Five protons and eight neutrons in the 0g9/2 shell with an attraction in J = 7 pairs alone: bounds on the lowest I = 11/2, T = 3/2 level

Five protons and eight neutrons occupy one j = 9/2 orbit, a finite basis of 20 states. In MeV,
H = −n₇,
where n_J counts the pairs of angular momentum J = 0, …, 9 (isospin 1 for even J, 0 for odd). The lowest level thus has as many J = 7 pairs as its quantum numbers permit. Bound E, the lowest of the 52 levels with total spin I = 11/2 and isospin T = 3/2.

Bounds are rounded outwards (lower ones down, upper ones up). Gaps and percentages come from the printed numbers.

⟨H⟩ depends only on the mean n_J ≥ 0, so minimizing it under any conditions that every state obeys bounds E from below. There are 13·12/2 = 78 pairs, so E ≥ 78·(−1) = −78. Written as a sum over pairs, T² fixes Y = n₀ + n₂ + n₄ + n₆ + n₈ at T(T + 1)/2 + 3·13·11/8 = 111/2. Likewise I² fixes X = 2 n₁ + 6 n₂ + 12 n₃ + 20 n₄ + 30 n₅ + 42 n₆ + 56 n₇ + 72 n₈ + 90 n₉ at I(I + 1) + 13·11·j(j + 1) = 143/4 + 14157/4 = 3575. These sum rules give −22.50, at n₄ = 8/11, n₆ ≈ 54.77 and n₇ = 45/2.

The square of the rank-k multipole operator (k = 2, …, 9) can't be negative. Recoupled into pairs, it is G_k = 13 + 2 Σ R_k(J) n_J ≥ 0, with R_k(J) = −10(−1)^J{9/2 9/2 J; 9/2 9/2 k} (a 6j symbol). The isovector one (k ≥ 1) is G′_k = 39 + 2 (Σ_(J even) − 3 Σ_(J odd)) R_k(J) n_J ≥ 0. The seven holes form pairs too. In a channel of w = 2J + 1 (singlet) or 3(2J + 1) (triplet) states, reordering the operators counts h_J = n_J + w(1 − 2·13/20) ≥ 0 of them, so n₀ ≥ 9/10, n₁ ≥ 9/10, n₂ ≥ 9/2, n₃ ≥ 21/10, n₄ ≥ 81/10, n₅ ≥ 33/10, n₆ ≥ 117/10, n₇ ≥ 9/2, n₈ ≥ 153/10 and n₉ ≥ 57/10. The SO(5) quasi-spin Casimir gives n₀ = [(13 − v)(13 − v)/4 + t(t + 1) − 15/4]/10 at seniority v and reduced isospin t. State counting allows (v, t) = (3, 3/2), (3, 1/2), (5, 5/2), (5, 3/2), (5, 1/2) and (7, 3/2), with n₀ = 5/2, 11/5, 21/10, 8/5, 13/10 and 9/10, so n₀ ≤ 5/2.

Of these 28 inequalities the minimum violates 14. Each step imposes the violated one that raises the bound most. Only the closest runners-up are named, and bounds come from the unrounded minima.
1. Imposing n₉ ≥ 57/10 gives E ≥ −16.80, at n₄ ≈ 9.54, n₆ ≈ 45.96, n₇ = 84/5 and n₉ = 57/10. In its place, G′₅ (which was −33) would give −18.19, n₅ ≥ 33/10 would give −19.20 and n₃ ≥ 21/10 would give −20.40.
2. Imposing n₅ ≥ 33/10 gives E ≥ −13.50, at n₄ = 62/11, n₅ = 33/10, n₆ ≈ 49.86, n₇ = 27/2 and n₉ = 57/10. In its place, G′₁ (which was −28) would give −13.65, n₃ ≥ 21/10 would give −14.70 and n₁ ≥ 9/10 would give −15.90.
3. Imposing n₃ ≥ 21/10 gives E ≥ −11.40, at n₃ = 21/10, n₄ = 79/55, n₅ = 33/10, n₆ ≈ 54.06, n₇ = 57/5 and n₉ = 57/10. In its place, G′₁ (which was −14) would give −11.94.
4. Imposing n₁ ≥ 9/10 gives E ≥ −10.50, at n₁ = 9/10, n₃ = 21/10, n₅ = 33/10, n₆ = 824/15, n₇ = 21/2, n₈ = 17/30 and n₉ = 57/10. In its place, n₀ ≥ 9/10 would give no gain.
5. Imposing n₀ ≥ 9/10 gains nothing, but moves the minimum to n₀ = 9/10, n₁ = 9/10, n₃ = 21/10, n₅ = 33/10, n₆ ≈ 52.77, n₇ = 21/2, n₈ = 137/75 and n₉ = 57/10.
6. Imposing n₂ ≥ 9/2 gains nothing, but moves the minimum to n₀ = 9/10, n₁ = 9/10, n₂ = 9/2, n₃ = 21/10, n₅ = 33/10, n₆ ≈ 42.87, n₇ = 21/2, n₈ = 542/75 and n₉ = 57/10.
7. Imposing n₄ ≥ 81/10 gains nothing, but moves the minimum to n₀ = 9/10, n₁ = 9/10, n₂ = 9/2, n₃ = 21/10, n₄ = 81/10, n₅ = 33/10, n₆ = 173/6, n₇ = 21/2, n₈ = 79/6 and n₉ = 57/10.
8. Imposing n₈ ≥ 153/10 gains nothing, but moves the minimum to n₀ ≈ 2.42, n₁ = 9/10, n₂ = 9/2, n₃ = 21/10, n₄ = 81/10, n₅ = 33/10, n₆ ≈ 25.18, n₇ = 21/2, n₈ = 153/10 and n₉ = 57/10.
9. G₂ = 13 + (66 n₀ + 58 n₁ + 43 n₂ + 23 n₃ + n₄ − 19 n₅ − 32 n₆ − 32 n₇ − 12 n₈ + 36 n₉)/33 is −8.8 there. Imposing G₂ ≥ 0 gains nothing, but moves the minimum to n₀ = 9/10, n₁ = 9/10, n₂ = 9/2, n₃ = 21/10, n₄ ≈ 18.25, n₅ = 33/10, n₆ ≈ 11.25, n₇ = 21/2, n₈ ≈ 20.61 and n₉ = 57/10.
10. Imposing n₆ ≥ 117/10 gains nothing, but moves the minimum to n₀ ≈ 1.11, n₁ = 9/10, n₂ = 9/2, n₃ = 21/10, n₄ ≈ 17.70, n₅ = 33/10, n₆ = 117/10, n₇ = 21/2, n₈ ≈ 20.50 and n₉ = 57/10.
11. G₄ = 13 + (2574 n₀ + 1534 n₁ + 39 n₂ − 1041 n₃ − 1051 n₄ − 51 n₅ + 984 n₆ + 664 n₇ − 1116 n₈ + 324 n₉)/1287 is −1.83 there. Imposing G₄ ≥ 0 gains nothing, but moves the minimum to n₀ ≈ 1.76, n₁ = 9/10, n₂ = 9/2, n₃ = 21/10, n₄ ≈ 16.79, n₅ = 33/10, n₆ = 117/10, n₇ = 21/2, n₈ ≈ 20.75 and n₉ = 57/10.
Now all 28 hold, and n₀ ≥ 9/10, n₄ ≥ 81/10, n₈ ≥ 153/10 and G₂ are no longer tight. The linear program's multipliers give a certificate, in which no term after the first is negative in this sector. Using Σ n_J = 78,
H = −10.5 + h₉ + h₅ + h₃ + h₁ + (Y − 111/2) ≥ −10.5.
Leaving out one group at a time, the linear program falls to −12.81 without the hole pairs, and can spare seniority, the G′_k, the even-rank G_k or the odd-rank G_k.

Trial states in this sector bound E from above. One of greatest G₂, with n_J ≈ 1.75, 1.50, 7.80, 3.20, 11.35, 3.99, 14.26, 4.89, 20.35, 8.92, gives E ≤ −4.89. The best I = 11/2, T = 3/2 vector in 498 determinants (90 ms), with n_J ≈ 1.22, 1.13, 6.58, 2.63, 11.84, 4.11, 16.14, 8.04, 19.72, 6.60, gives E ≤ −8.04. The best vector's excess of 2.46 MeV over −10.50 comes from the certificate's terms (multiplier times value in the unrounded state), led by 1·0.896 for h₉ (36%), 1·0.807 for h₅ (33%), 1·0.529 for h₃ (22%) and 1·0.229 for h₁ (9%).

For O of the form a†a†a† (T1) or a†a†a (T2), the three-body terms of O†O + OO† ≥ 0 cancel, which leaves 49 matrix conditions on the n_J, of size ≤ 10. Another minimum of the linear program violates 16, above all T2 at rank 3/2 and isospin 1/2. With all 49, a minimum (uncertified) has n_J ≈ 1.32, 0.90, 6.79, 2.16, 12.49, 3.75, 15.14, 9.61, 19.76, 6.08.
conditions | E ≥ | gap | time
sum rules | −22.50 | 761% | <1 ms
linear program | −10.50 | 129% | 3 ms
+ T1 | −10.50 | 129% | 20 ms
+ T2 | −9.62 | 83% | 50 ms
Gaps to the upper bound are shares of the 1.90 MeV of binding below −6.14, the mean energy of all T = 3/2 states. So −9.62 ≤ E ≤ −8.04 MeV, with the lower bound from the T2 row, whose own certificate isn't printed.

Adding ⟨H⟩ ≤ −8.04 and extremizing each n_J encloses its mean in the true lowest state.
J | linear program | + T1, T2
0 | 0.90 to 2.50 | 0.90 to 2.50
1 | 0.90 to 3.36 | 0.90 to 2.58
2 | 4.50 to 10.82 | 4.59 to 9.03
3 | 2.10 to 4.56 | 2.10 to 3.98
4 | 8.10 to 17.81 | 8.93 to 15.39
5 | 3.30 to 5.76 | 3.30 to 5.76
6 | 11.70 to 23.55 | 12.56 to 20.16
7 | 8.04 to 10.50 | 8.04 to 9.62
8 | 15.31 to 22.85 | 17.35 to 21.73
9 | 5.70 to 7.86 | 5.70 to 7.50
An average state of this isospin has n₇ = 135/22, so the lowest one has at least 1.3 times as many J = 7 pairs.